A one-dimensional atom ABCD with contact forces

The real line holds one particle A of mass 2 and charge −1, one particle B of mass 4 and charge 1, one particle C of mass 1 and charge −1 and a fixed centre D of charge 1. H = Σpᵢ²/2mᵢ + Σgᵢⱼδ(xᵢ − xⱼ) over six pairs (ħ = 1), with the charges' products g(AB) = −1, g(AC) = 1, g(AD) = −1, g(BC) = −1, g(BD) = 1 and g(CD) = −1. Is ABCD stable, and where is the bottom E of its spectrum?

Decimal bounds are rounded outwards (lower ones down, upper ones up). Percentages come from the printed bounds.

A pair of reduced mass μ has the cusp exp(−κ|x|), with κ = −μg: κ(AB) = 1 × 4/3 = 4/3, κ(AC) = −1 × 2/3 = −2/3, κ(AD) = 1 × 2 = 2, κ(BC) = 1 × 4/5 = 4/5, κ(BD) = −1 × 4 = −4 and κ(CD) = 1 × 1 = 1. So AB is bound at −½ × 4/3 × 1 = −2/3, AD is bound at −½ × 2 × 1 = −1, BC is bound at −½ × 4/5 × 1 = −2/5 and CD is bound at −½ × 1 × 1 = −1/2.

Share each particle's kinetic energy equally among its attractive pairs (two for A, two for B, two for C), which then have reduced masses μ(AB) = 8/3, μ(AD) = 4, μ(BC) = 8/5 and μ(CD) = 2. Dropping the AC and BD repulsion leaves E ≥ −Σμg²/2 = −77/15 ≥ −5.1334.

Barta: E is at least the least Hψ/ψ of any positive ψ. The product ψ of the six cusps cancels every δ, and decays in each gap at the rate a = Σκ of the pairs spanning it. With vᵢ = −∂ᵢ ln ψ/mᵢ, the twelve orderings up to reflection have
ordering | a | v | Hψ/ψ = −Σ½mv²
ABCD | 8/3, −28/15, −1 | −4/3, 17/15, −13/15, 0 | −85/18
ABDC | 8/3, −28/15, 17/15 | −4/3, 17/15, 0, 17/15 | −449/90
ACBD | 8/3, 77/15, −1 | −4/3, −37/15, 23/15, 0 | −857/90
ACDB | 8/3, 77/15, −28/15 | −4/3, −37/15, 0, −7/15 | −473/90
ADBC | 8/3, −7/3, 17/15 | −4/3, 0, −13/15, 17/15 | −353/90
ADCB | 8/3, −7/3, −28/15 | −4/3, 0, −7/15, −7/15 | −209/90
BACD | −28/15, −28/15, −1 | 7/15, 0, −13/15, 0 | −73/90
BADC | −28/15, −28/15, 17/15 | 7/15, 0, 0, 17/15 | −97/90
BCAD | −28/15, −7/3, −1 | 7/15, 7/15, −2/3, 0 | −89/90
BDAC | −28/15, 77/15, 17/15 | 7/15, 0, 2, 17/15 | −457/90
CABD | 17/15, 77/15, −1 | −17/15, −2, 23/15, 0 | −841/90
CBAD | 17/15, −7/3, −1 | −17/15, 13/15, −2/3, 0 | −233/90
The least value, in ACBD, proves E ≥ −857/90 ≥ −9.5223. The rate between AD and BC is −7/3, so ψ is not normalizable and is no trial state.

The v need not be a gradient. Squaring ∂ᵢ + mᵢvᵢ proves E ≥ −max Σ½mv² whenever the separation speeds of two neighbours, before and after their exchange, add up to at least −2g: 2 for AB, −2 for AC, 2 for AD, 2 for BC, −2 for BD and 2 for CD. The centre D keeps v = 0. The optimum rounds to this, with v reversed and negated in mirror images.
ordering | v | Σ½mv²
ABCD | −1.36, −0.41, −0.77, 0 | 2.48225
ABDC | −1.08, 0.54, 0, 1.23 | 2.50605
ACBD | −0.46, −1.71, 0.65, 0 | 2.51865
ACDB | −0.77, −1.96, 0, 0 | 2.5137
ADBC | −1.35, 0, −0.26, 1.05 | 2.50895
ADCB | −1.2, 0, 0.04, 0.73 | 2.5066
BACD | −1.05, 0, −0.77, 0 | 2.50145
BADC | −0.87, −0.49, 0, 1.23 | 2.51035
BCAD | −0.94, 0.43, −0.8, 0 | 2.49965
BDAC | 0, 0, 1.51, 0.7 | 2.5251
CABD | −0.44, −1.19, 0.71, 0 | 2.5211
CBAD | −1.38, −0.75, −0.65, 0 | 2.4997
In ADBC, for instance, AD has 1.35 + 0.65 = 2 with DABC, DB has −0.26 − 0.54 = −0.8 with ABDC and BC has 1.31 + 0.69 = 2 with ADCB. Hence E ≥ −2.5251.

For an upper bound, let the rate in a gap depend freely on the two groups that it separates: a = 2.3 for A–BCD, 1.3 for B–ACD, 1.1 for C–ABD, 2.3 for D–ABC, 1.5 for AB–CD, 4.3 for AC–BD and 0.85 for AD–BC.
ordering | probability | v | Σ½mv² | contacts Σga
ABCD | 0.0397 | −1.15, 0.2, −0.8, 0 | 1.723 | −2.3 − 1.5 − 2.3 = −6.1
ABDC | 0.0831 | −1.15, 0.2, 0, 1.1 | 2.008 | −2.3 + 1.5 − 1.1 = −1.9
ACBD | 0.0139 | −1.15, −2, 0.5, 0 | 3.823 | 2.3 − 4.3 + 2.3 = 0.3
ACDB | 0.0245 | −1.15, −2, 0, 0.325 | 3.534 | 2.3 − 4.3 + 1.3 = −0.7
ADBC | 0.1466 | −1.15, 0, −0.0625, 1.1 | 1.935 | −2.3 + 0.85 − 1.1 = −2.55
ADCB | 0.1240 | −1.15, 0, −0.45, 0.325 | 1.635 | −2.3 − 0.85 − 1.3 = −4.45
BACD | 0.0703 | −0.325, −0.1, −0.8, 0 | 0.5413 | −1.3 + 1.5 − 2.3 = −2.1
BADC | 0.1470 | −0.325, −0.1, 0, 1.1 | 0.8263 | −1.3 − 1.5 − 1.1 = −3.9
BCAD | 0.1240 | −0.325, 0.45, −0.725, 0 | 0.8381 | −1.3 + 0.85 − 2.3 = −2.75
BDAC | 0.0513 | −0.325, 0, 1.6, 1.1 | 3.376 | 1.3 − 4.3 + 1.1 = −1.9
CABD | 0.0290 | −1.1, −1.6, 0.5, 0 | 3.665 | 1.1 − 4.3 + 2.3 = −0.9
CBAD | 0.1466 | −1.1, 0.0625, −0.725, 0 | 1.138 | −1.1 − 0.85 − 2.3 = −4.25
The unrounded entries give E ≤ −1.5765, and sums of 3, 8 and 24 such functions give −1.6903, −1.7354 and −1.7738 (1.2 s).

Against E ≤ −1.7738, relative gaps are 189% for shared kinetic energy, 437% for Barta and 42% for the unrounded v, whose bound is −2.5106 (60 ms). Dropping the AC repulsion lowers that to −3.206. Dropping the BD repulsion lowers that to −2.749.

The same bound on the fragments gives thresholds of at least −1.9525 for C + ABD, −7/5 for AD + BC, at least −1.1877 for A + BCD, −7/6 for AB + CD, at least −1.0926 for B + ACD, at least −0.8316 for D + ABC and 0 for AC + BD. The upper bound is not below the value for C + ABD, so stability is left open.